Lehmann's and Ritz's bounds from two functions for a Hulthén potential with exponential terms

A particle in three dimensions has H = −∇² + V with V = −6/(e^r − 1) − e^(−2r) (ħ²/2m = 1). E₀ < E₁ < … are its levels among s states. Enclose E₀ and E₁ with 2 × 2 matrices.

Bounds, including those on roots, are rounded outwards (lower ones down, upper ones up). Percentage gaps come from the rounded numbers as printed.

On u = rψ, with u(0) = 0, H acts as −u″ + Vu. Put z = 1 − e^(−r) ∈ (0, 1), so that z′ = 1 − z and V = −6/z + 5 + 2z − z².

Let E₂ mean the edge of the continuum if there is no third level. The Hulthén potential V₀ = −9/z has levels eₙ = −(9 + (n + 1)²)²/(2n + 2)² while (n + 1)² < 9, and a continuum from −9. Since
  z(V − V₀ − 9) = 3 − 4z + 2z² − z³ = (1 − z)[(z − 1/2)² + 11/4] ≥ 0
min–max gives E₂ ≥ −9 + 9 = 0.

Put K = H, and take χ₁ = φ = z e^(−r/2) and χ₂ = zφ. Then Kχ₁ = (−4/z + 11/4 + 2z − z²)φ and Kχ₂ = (−2/z + 2 − 5z/4 + 2z² − z³)φ. Averaging over the normalized φ², ⟨zⁿ⁺¹⟩/⟨zⁿ⟩ = (n + 3)/(n + 4), so ⟨1/z²⟩ = 3, ⟨1/z⟩ = 3/2, ⟨z⟩ = 3/4, ⟨z²⟩ = 3/5, ⟨z³⟩ = 1/2, ⟨z⁴⟩ = 3/7, ⟨z⁵⟩ = 3/8 and ⟨z⁶⟩ = 1/3. Then
  A₁₁ = (χ₁, Kχ₁) = ⟨−4/z + 11/4 + 2z − z²⟩ = −6 + 11/4 + 3/2 − 3/5 = −47/20
  A₁₂ = (χ₁, Kχ₂) = ⟨−2/z + 2 − 5z/4 + 2z² − z³⟩ = −3 + 2 − 15/16 + 6/5 − 1/2 = −99/80
  A₂₂ = (χ₂, Kχ₂) = ⟨−2 + 2z − 5z²/4 + 2z³ − z⁴⟩ = −2 + 3/2 − 3/4 + 1 − 3/7 = −19/28
  B₁₁ = (Kχ₁, Kχ₁) = ⟨16/z² − 22/z − 135/16 + 19z − 3z²/2 − 4z³ + z⁴⟩ = 48 − 33 − 135/16 + 57/4 − 9/10 − 2 + 3/7 = 10271/560
  B₁₂ = (Kχ₁, Kχ₂) = ⟨8/z² − 27/(2z) + 13/2 − 87z/16 + 5z² + 5z³/2 − 4z⁴ + z⁵⟩ = 24 − 81/4 + 13/2 − 261/64 + 3 + 5/4 − 12/7 + 3/8 = 4069/448
  B₂₂ = (Kχ₂, Kχ₂) = ⟨4/z² − 8/z + 9 − 13z + 217z²/16 − 9z³ + 13z⁴/2 − 4z⁵ + z⁶⟩ = 12 − 12 + 9 − 39/4 + 651/80 − 9/2 + 39/14 − 3/2 + 1/3 = 7571/1680
and the overlaps are S = [[1, 3/4], [3/4, 3/5]]. A is negative definite, with determinant 2833/44800.

Write E = −s. Ritz's det(A + sS) = 0 is 1680s² − 10408s + 2833 = 0, with roots of at least 5.9099 and 0.2853. Lehmann's det(B + sA) = 0 is 951888s² − 8379976s + 2430781 = 0, with roots of at most 8.5033 and 0.3004. The latter is Ritz's method for 1/K on the vectors Kχ, and gives lower bounds on E₀ and E₁, since K has no third negative level.

So −8.5033 ≤ E₀ ≤ −5.9099 and −0.3004 ≤ E₁ ≤ −0.2853, gaps of 41% and 0.24% of the numerical spacing. The uncertified numerical values are −6.66987 and −0.28735.